Certifying the spin gap of 2,1,3-benzothiadiazole in the Pariser–Parr–Pople model

The molecule is C₆H₄N₂S, with the SMILES c1ccc2nsnc2c1. Its nine heavy atoms, numbered in that order, have one π orbital each, and the 10 bonds are 1–2–…–9, 1–9 and 4–8. The Hamiltonian is H = −t Σ hᵢⱼ + Σ εᵢnᵢ + U Σ nᵢ↑nᵢ↓ + Σ Vᵢⱼ(nᵢ − zᵢ)(nⱼ − zⱼ), where hᵢⱼ = Σσ (c†ᵢσ cⱼσ + h.c.) hops along a bond. Here t = 2.4 eV and U = 11.26 eV. The site energy εᵢ is −2 eV on nitrogens 5 and 7, −8 eV on sulfur 6, and 0 elsewhere. The core charge zᵢ is 2 on atom 6, and 1 elsewhere. The geometry is idealized as flat, with bonds of 1.4 Å and regular rings. The last sum has each pair of atoms once. At r Å apart, Vᵢⱼ is Ohno's form U/√(1 + (Ur/14.4)²) rounded to 0.01 eV, which at the shortest distances gives 7.59 eV at 1.40 Å, 5.54 eV at 2.265 Å and 5.25 eV at 2.425 Å.

For 10 π electrons in this finite lattice model, E(S) is the lowest energy with total spin S. Which spin lies lowest, and by how much?

Bounds are rounded outwards (lower ones down, upper ones up). Gaps and percentages come from the rounded numbers.

The Hückel levels are −9.6888, −5.1231, −3.5493, −3.0651, −1.6764, 0.3400, 2.7370, 2.9023 and 5.1233 eV, so 10 free electrons close a shell below a gap of 2.0164 eV. Atom by atom, the frontier orbitals are (0.29, −0.29, −0.50, −0.05, 0.40, 0, −0.40, 0.05, 0.50) at −1.6764 eV and (0.25, 0.25, −0.28, −0.21, 0.52, −0.30, 0.52, −0.21, −0.28) at 0.3400 eV. The table has the first four of the five possible spins.

S | multiplets | free electrons | E(S) ≤ (Lanczos vector)
0 | 5,292 | −46.21 | −32.725
1 | 7,560 | −44.19 | −29.636
2 | 2,700 | −38.39 | −25.465
3 | 315 | −31.94 | −20.306

The trial states suggest Δ = E(1) − E(0) ≈ 3.089 eV, but a positive lower bound on Δ needs a lower bound on E(1) above −32.725 eV. We minimize ⟨H⟩ over moments for which ⟨A†B⟩ is a positive semidefinite matrix, and verify the dual solution in interval arithmetic. The sector enters as ⟨A†Z⟩ = 0 for Z = Σnᵢ − 10 and the total Sᶻ − S and S⁺, which annihilate a multiplet's top state. Moments are averaged over the symmetry (1↔2, 3↔9, 4↔8, 5↔7). Rung 0 draws A and B from 1, cᵢσ, nᵢ, nᵢ↑nᵢ↓, cᵢ↑cᵢ↓ and the spins Sᵢ, and each later rung adds a family, all together with adjoints, spin-rotated images and i ↔ j.

rung | added | moments | seconds | E(0) ≥ | E(1) ≥ | Δ ≥ | Δ ≤
0 | – | 146 and 263 | 0.3 | −39.301 | −35.894 | −3.169 | 9.665
1 | nᵢ↓cᵢ↑ on the 9 atoms | 202 and 375 | 0.4 | −36.492 | −33.632 | −0.907 | 6.856
2 | c†c and cc on all 36 pairs (the D, Q and G conditions) | 1110 and 2811 | 63 | −32.948 | −29.899 | 2.826 | 3.312
3 | Sᶻᵢcⱼ↑ + S⁻ᵢcⱼ↓ on the 10 bonds | 1267 and 3125 | 70 | −32.947 | −29.899 | 2.826 | 3.311
4 | nᵢcⱼ↑ on the 10 bonds | 1565 and 3734 | 80 | −32.938 | −29.889 | 2.836 | 3.302

Rung 2 is the first to prove Δ > 0, and the last bracket is 15% as wide as the expected gap. For the other spins, rung 1 without the condition on S⁺ gives E(S) ≥ −29.150 eV for all S ≥ 2. So the ground state is a singlet, and these bounds put every other spin at least 2.836 eV higher. The differences of each rung's two lower bounds, 2.860, 3.049, 3.048 and 3.049 eV from rung 1 on, are only estimates. At rung 1, a rotation-invariant mixture with only ⟨S²⟩ ≥ 2 has 202 moments and gives E(1) ≥ −36.492 eV, a loss of 2.860 eV. Keeping Sᶻ = 1 but dropping the condition on S⁺ gives −33.632 eV, with no loss at these digits.

Some uncertified moments at rung 4, beside the symmetry-averaged trial states', are:

moment | S = 0, optimum | S = 0, trial | S = 1, optimum | S = 1, trial
⟨Sᶻ₁⟩ | 0.000 | 0.000 | 0.079 | 0.075
⟨Sᶻ₃⟩ | 0.000 | 0.000 | 0.267 | 0.311
⟨Sᶻ₄⟩ | 0.000 | 0.000 | 0.011 | −0.003
⟨Sᶻ₅⟩ | 0.000 | 0.000 | 0.065 | 0.057
⟨Sᶻ₆⟩ | 0.000 | 0.000 | 0.154 | 0.120
⟨h₁₂⟩ | 1.162 | 1.162 | 1.401 | 1.499
⟨h₁₉⟩ | 1.380 | 1.402 | 0.812 | 0.727
⟨h₃₄⟩ | 1.084 | 1.079 | 0.856 | 0.811
⟨h₄₅⟩ | 0.897 | 0.892 | 1.037 | 1.042
⟨h₄₈⟩ | 1.115 | 1.145 | 1.064 | 1.160
⟨h₅₆⟩ | 1.244 | 1.256 | 1.001 | 1.079
electrons per orbital at −3.5493 | 1.967 | 1.972 | 1.905 | 1.897
electrons per orbital at −3.0651 | 1.863 | 1.865 | 1.788 | 1.836
electrons per orbital at −1.6764 | 1.931 | 1.940 | 1.221 | 1.134
electrons per orbital at 0.3400 | 0.468 | 0.463 | 0.930 | 0.904